The fourth electron miniband of a GaAs/AlGaAs superlattice with eight layers in 31.7 nm

At zero in-plane momentum, an electron's envelope u(z) has H = −(d/dz) p (d/dz) + V, with p = (38.1/m) meV nm² for a relative mass m. These model layers repeat without end:

layer | material | d (nm) | V (meV) | m
1 | Al0.2Ga0.8As | 2 | 165 | 0.084
2 | GaAs | 8 | 0 | 0.067
3 | Al0.2Ga0.8As | 1.2 | 165 | 0.084
4 | GaAs | 6 | 0 | 0.067
5 | Al0.2Ga0.8As | 2 | 165 | 0.084
6 | GaAs | 6 | 0 | 0.067
7 | Al0.2Ga0.8As | 1.5 | 165 | 0.084
8 | GaAs | 5 | 0 | 0.067

Enclose miniband 4 for all Bloch vectors, in meV.

All bounds are rounded outwards (lower ones down, upper ones up). Widths, gaps and percentages come from the printed bounds.

A free (Neumann) cut lets u jump, so it can only lower the levels. A hard (Dirichlet) one forces u = 0, and can only raise them. Neither leaves any dependence on the Bloch vector. Cutting all eight interfaces leaves boxes with levels V + p(jπ/d)², from j = 0 if free and j = 1 if hard. Here p ≈ 453.6, 568.66, 453.6, 568.66, 453.6, 568.66, 453.6, 568.66 and pπ²/d² ≈ 1119, 87.69, 3109, 155.9, 1119, 155.9, 1990, 224.5. Rounded outwards, the free levels start 0, 0, 0, 0, 87 and the hard ones 88, 156, 156, 225, 351.

Cutting through the middles of layers 1, 3, 5 and 7 leaves four wells.

between layers | lowest free levels ≥ | lowest hard levels ≤
1 and 3 | 20.8, 108.3 | 58.1, 233.4
3 and 5 | 28.1, 159.0 | 91.6, 369.8
5 and 7 | 30.2, 159.2 | 88.1, 355.7
7 and 1 | 36.0, 199.3 | 115.2, 467.3

Sorted, these put miniband 4 in [36.0, 115.2] and miniband 5 above 108.3, which doesn't separate them.

Each level is certified by a count. A layer's solution with end values u and w gives ⟨H − E⟩ = a(u² + w²) − 2buw, where q = √(|E − V|/p), a = pq cot qd and b = pq/sin qd (hyperbolic if E < V). Adding these forms gives an exact Schur complement, a cyclic matrix in which neighbouring interfaces couple by −b (the last by +b if u is antiperiodic). So the levels below E number Σ ⌊qd/π⌋, over layers with E > V, plus that matrix's negative pivots (Wittrick–Williams).

By Floquet theory the bottom of miniband 4 is the fourth antiperiodic level. At E = 77.3, with p and q unrounded in the later columns:

layer | E − V | q | qd | a | b
1 | −87.7 | 0.4397 | 0.879 | 282.44 | 199.99
2 | 77.3 | 0.3687 | 2.950 | −1078.24 | 1098.43
3 | −87.7 | 0.4397 | 0.528 | 412.42 | 360.99
4 | 77.3 | 0.3687 | 2.212 | −156.54 | 261.66
5 | −87.7 | 0.4397 | 0.879 | 282.44 | 199.99
6 | 77.3 | 0.3687 | 2.212 | −156.54 | 261.66
7 | −87.7 | 0.4397 | 0.660 | 345.01 | 281.52
8 | 77.3 | 0.3687 | 1.843 | −58.63 | 217.70

From the interface before layer 1, the diagonal is 223.81, −795.80, −665.82, 255.88, 125.90, 125.90, 188.47, 286.38 and the corner entry 217.70. These rounded entries have pivots 224, −975, 572, 28.2, −2304, 143, −289, 0.74, of the same signs as the exact ones, so the count is 0 + 3 = 3 and the bottom is above 77.3.

The top of miniband 4 is the fourth periodic level. At E = 89:

layer | E − V | q | qd | a | b
1 | −76 | 0.4093 | 0.819 | 275.32 | 203.30
2 | 89 | 0.3956 | 3.165 | 9650.74 | −9653.36
3 | −76 | 0.4093 | 0.491 | 407.90 | 363.19
4 | 89 | 0.3956 | 2.374 | −232.97 | 323.86
5 | −76 | 0.4093 | 0.819 | 275.32 | 203.30
6 | 89 | 0.3956 | 2.374 | −232.97 | 323.86
7 | −76 | 0.4093 | 0.614 | 339.46 | 284.18
8 | 89 | 0.3956 | 1.978 | −97.05 | 245.01

From the interface before layer 1, the diagonal is 178.27, 9926.06, 10058.64, 174.93, 42.35, 42.35, 106.49, 242.41 and the corner entry −245.01. These rounded entries have pivots 178, 9694, 446, −121, 910, −3.1, 34426, −2.7, of the same signs as the exact ones, so the count is 1 + 3 = 4 and the top is below 89.

Bisecting on the same count gives the levels for each choice of cut:

cut at | bottom ≥ | top ≤ | excess over the last row's width | time
every interface | 0 | 225 | 1833% | –
every barrier | 36.0 | 115.2 | 580% | 0.6 s
middle of layer 1 only | 73.2 | 95.7 | 93% | 0.1 s on average
middle of layer 2 only | 67.9 | 141.6 | 533% | –
middle of layer 3 only | 77.1 | 90.4 | 14% | –
middle of layer 4 only | 66.0 | 137.0 | 510% | –
middle of layer 5 only | 74.4 | 90.1 | 35% | –
middle of layer 6 only | 71.6 | 141.7 | 502% | –
middle of layer 7 only | 65.8 | 91.0 | 116% | –
middle of layer 8 only | 72.9 | 139.9 | 476% | –
no cut | 77.31 | 88.95 | – | 0.1 s

The free cut in layer 7 loses about 12 at the bottom. Adding γu² just after it and subtracting γu² just before it changes nothing in the uncut crystal, but makes the bound 75.89 at γ = 540, 77.31 at γ = 1100 and 76.78 at γ = 2200 meV nm. These γ are chosen from the uncut crystal's edge state, as about half, once and twice its p(du/dz)/u ≈ 1082 there.

With no cut, the bottom is also at most 77.32 and the top at least 88.94, so the width lies in [11.62, 11.64]. Miniband 3 ends in [65.78, 65.79], so the gap below lies in [11.52, 11.54]. Miniband 5 starts in [141.93, 141.94], so the gap above lies in [52.98, 53.00].